A Landau-level droplet of nine spin-polarized fermions at L = 50 with Gaussian repulsion: bounds from smaller clusters

Nine spin-polarized fermions in the plane are restricted to one Landau level, with orbitals of angular momentum 0, 1, 2, … and total angular momentum L = 50, which leaves 123 states. A pair of relative angular momentum m (odd) has the energy V_m = (3/4)^m, as for a Gaussian potential in the lowest level. Bound the least interaction energy E.

Bounds are rounded outwards (lower ones down, upper ones up), the certificate's constant down, and the first term of each S(x) up. Gaps come from the printed numbers.

The energy is Σ V_m n_m, where n_m ≥ 0 is the mean number of pairs with that m, so conditions on the n_m bound it from below. The m of the 36 pairs sum to 9/2 times the part of L that isn't in the centre of mass, so Σ m n_m ≤ 9·50/2 = 225, a mean m ≤ 25/4. The optimum, on the convex hull of V_m, is n₅ = 13.5 and n₇ = 22.5, with V₅ = 243/1024 and V₇ ≈ 0.1335, so E ≥ 13.5·(243/1024) + 22.5·0.1335 → 6.20.

The guiding-centre structure factor at wave number √x is a mean square. Averaged over directions, that says S(x) = 4.5 exp(x/2) + Σ n_m L_m(x) ≥ 0, with Laguerre's L_m. With the first term rounded up, that optimum has S(0.5) ≈ 5.78 + 13.5·(−0.446) + 22.5·(−0.518) ≈ −11.9. Imposing it at 19 points up to x = 5 gives 10.41, at n₁ ≈ 3.99, n₃ ≈ 13.43, n₅ ≈ 5.38, n₁₁ ≈ 8.87 and n₁₃ ≈ 4.33 (rounded afterwards). The rounded certificate is V_m ≥ 0.6157 − 0.0418 m + 0.321 L_m(0.5) + 0.0624 L_m(0.6) + 0.00944 L_m(2) for m = 1, 3, …, 49, so E ≥ 36·0.6157 − 0.0418·225 − 0.321·5.78 − 0.0624·6.08 − 0.00944·12.24 ≥ 10.40. The unrounded certificate, which isn't printed, proves the stronger 10.41.

Clusters give another bound. Let e_k(M) be the least energy of k particles with angular momentum M. Any k of the nine have the same energy per pair as the whole, and a mean internal M ≤ 50(k − 1)/8, so the lower convex hull of e_k over all M ≤ 50 bounds that energy. Only M near the mean are listed, but the hull also takes in the others, bounded by diagonalization or by the hull for k − 1.
k = 3, mean M ≤ 25/2: for M = 8 to 17, e₃ ≥ 1.178, 0.9, 0.9, 0.8222, 0.6023, 0.6023, 0.578, 0.4027, 0.4027, 0.4027. The hull rests on M = 12 and 15, so E ≥ (36/3)·[(5/6)·0.6023 + (1/6)·0.4027] ≥ 6.82.
k = 4, mean M ≤ 75/4: for M = 14 to 23, e₄ ≥ 1.9264, 1.9264, 1.7992, 1.6661, 1.4251, 1.4251, 1.3632, 1.2628, 1.0632, 1.0632. The hull rests on M = 18 and 22, so E ≥ (36/6)·[(13/16)·1.4251 + (3/16)·1.0632] ≥ 8.14.
k = 5, mean M ≤ 25: for M = 20 to 30, e₅ ≥ 3.218, 3.218, 3, 2.86, 2.759, 2.5323, 2.5033, 2.4169, 2.3006, 2.2205, 2.0053. The hull rests on M = 25, so E ≥ (36/10)·2.5323 ≥ 9.11.

From above, the best single configuration, in the orbitals 0, 1, 4, 5, 6, 7, 8, 9, 10, has n₁, n₃, …, n₁₅ ≈ 7.73, 7.36, 5.70, 4.09, 3.05, 2.67, 2.49, 1.65 and, from all its unrounded n_m, E ≤ 11.24. Diagonalization gives 7.43, 6.66, 6.34, 4.62, 3.45, 2.60, 1.96, 1.50 and E ≤ 10.95.
bound | largest matrix | E ≥ | gap/10.95 | time
pairs | 1 | 6.20 | 43% | –
pairs and S(x) | 1 | 10.41 | 4.9% | 20 ms
k = 3 | 24 | 6.82 | 38% | 10 ms
k = 4 | 150 | 8.14 | 26% | 30 ms
k = 5 | 540 | 9.11 | 17% | 0.2 s

For L = 47 to 52, the best of these methods, rerun at each L (reaching k = 8, 5, 5, 5, 6 and 6, with clusters capped at 1,600 states), put E in [11.24, 11.74], [10.79, 11.45], [10.60, 11.19], [10.41, 10.95], [10.23, 10.76], [10.05, 10.50].